Diffusion coefficient of a lattice gas whose particles have two internal states

Each site of an infinite chain is empty (0) or holds one particle, in state X or Y. Strings of adjacent sites change at these rates:
X0 ⇌ 0X: 2 both ways
X ⇌ Y: 1/2 forward, 1/6 back
In equilibrium the sites are independent, and 0, X, Y have probabilities 3/7, 1/7, 3/7. Particles are conserved, so there is no gap: if nothing else is conserved, hydrodynamics predicts that a wave of small wave number k relaxes at the rate Dk². Bound the Green–Kubo coefficient D.

Bounds are rounded outwards (lower ones down, upper ones up). Percentages come from the printed bounds, and the one after “at least” is rounded down.

The density is 4/7, and the particle number's variance per site is χ = 12/49. By the Varadhan–Spohn formula, Dχ is the infimum of ΣPc(d + δG)². The sum is over the forward moves, of probability P, rate c and particle displacement d, and δG is the change in any weighted count G of local patterns. G = 0 gives Dχ ≤ (3/49)(2) = 6/49, so D ≤ 1/2.

Upper bounds. Let N count a pattern, with * for any site. Scaling one count optimally removes b²/A, where b = ΣPc·d·δG and A = ΣPc·δG². For G = N(XY) − N(YX), the flux Pc splits by (d, δG), apart from (0, 0), as (0, −1): 6/343, (0, 1): 6/343, (1, 0): 96/2401, (1, 1): 144/2401, (1, 2): 54/2401. The distinct gains from a pattern of up to 3 sites that contains no 0, alone or less its mirror image:
G | b | A | D ≤
N(XY) | 18/343 | 29/343 | 0.3670
N(XXY) | 18/2401 | 547/33614 | 0.4859
N(XYY) | 54/2401 | 0.03900 | 0.4471
N(XY) − N(YX) | 36/343 | 444/2401 | 0.2568
N(XXY) − N(YXX) | 36/2401 | 0.02537 | 0.4639
N(XYY) − N(YYX) | 108/2401 | 0.07841 | 0.3947
Together, N(XY) − N(YX), N(X*Y) − N(Y*X) and N(XYY) − N(YYX) have A = [[444/2401,−144/2401,0.07925], [−144/2401,372/2401,36/2401], [0.07925,36/2401,0.07841]] and b = (36/343, 0, 108/2401). The weights −A⁻¹b = (−0.816, −0.347, 0.317) remove b·A⁻¹b, and give D ≤ 0.2086.

Lower bounds. Take other reversible rates a, of either sign, on the same moves, such that forward minus backward rates in a window equal h(window less its last site) − h(window less its first). Then ΣPa·δG = 0 for every G, and Cauchy–Schwarz gives Dχ ≥ (ΣPad)²/Σ(Pa²/c).
With each rule padded to 3 sites (an odd extra site goes on the right), take a = 4 for X00→0X0, 4 for X0X→0XX, 4 for X0Y→0XY, 3 for 0XX→0YX, 3 for 0XY→0YY, −3 for XX0→XY0, −3 for YX0→YY0, and otherwise 0. Then h = 4[X*] − 3[XX] − 3[XY] + [YX] + [YY], where brackets test a pattern. So Dχ ≥ (12/49)²/(600/343), and D ≥ 0.14.
With each rule padded to 4 sites (an odd extra site goes on the right), take a = 56 for 0X00→00X0, 56 for 0X0X→00XX, 56 for 0X0Y→00XY, 77 for XX00→X0X0, 77 for XX0X→X0XX, 77 for XX0Y→X0XY, 49 for YX00→Y0X0, 49 for YX0X→Y0XX, 49 for YX0Y→Y0XY, 21 for 0X0X→0Y0X, 30 for 0XX0→0YX0, 42 for 0XXX→0YXX, 42 for 0XXY→0YXY, 39 for 0XY0→0YY0, 42 for 0XYX→0YYX, 42 for 0XYY→0YYY, −51 for XX00→XY00, −30 for XX0X→XY0X, −51 for XX0Y→XY0Y, −12 for XXX0→XYX0, −3 for XXY0→XYY0, −39 for YX00→YY00, −18 for YX0X→YY0X, −39 for YX0Y→YY0Y, −12 for YXX0→YYX0, −3 for YXY0→YYY0, and otherwise 0. Then h = 56[*X*] − 21[X*X] − 30[XX*] + 9[XXX] − 12[XXY] + 17[XY*] + 18[XYX] − 3[XYY] + 7[Y*X] − 46[YX*] − 3[YXX] + 4[YXY] + 13[YY*] − 6[YYX] + [YYY]. So Dχ ≥ (24/7)²/(327.17), and D ≥ 0.1467.

Optimizing over all patterns, or all such rates, within a window:
sites | independent choices of a | D ≥ | D ≤ | seconds
2 | 0 | none | 0.2568 | 0.01
3 | 2 | 0.1400 | 0.2084 | 0.01
4 | 5 | 0.1467 | 0.1969 | 0.06
5 | 17 | 0.1819 | 0.1946 | 0.6
6 | 50 | 0.1843 | – | 0.7

So 0.1843 ≤ D ≤ 0.1946, a width of 5.3% of the upper bound. The uncorrelated estimate G = 0 is too high by at least 156%. With the same rates at other densities (a on 5 sites, G on 4):
density | bound from G = 0 | D ≥ | D ≤
4/31 | 0.5000 | 0.3719 | 0.3967
4/13 | 0.5000 | 0.2679 | 0.2944
4/5 | 0.5000 | 0.1371 | 0.1437
12/13 | 0.5000 | 0.1193 | 0.1228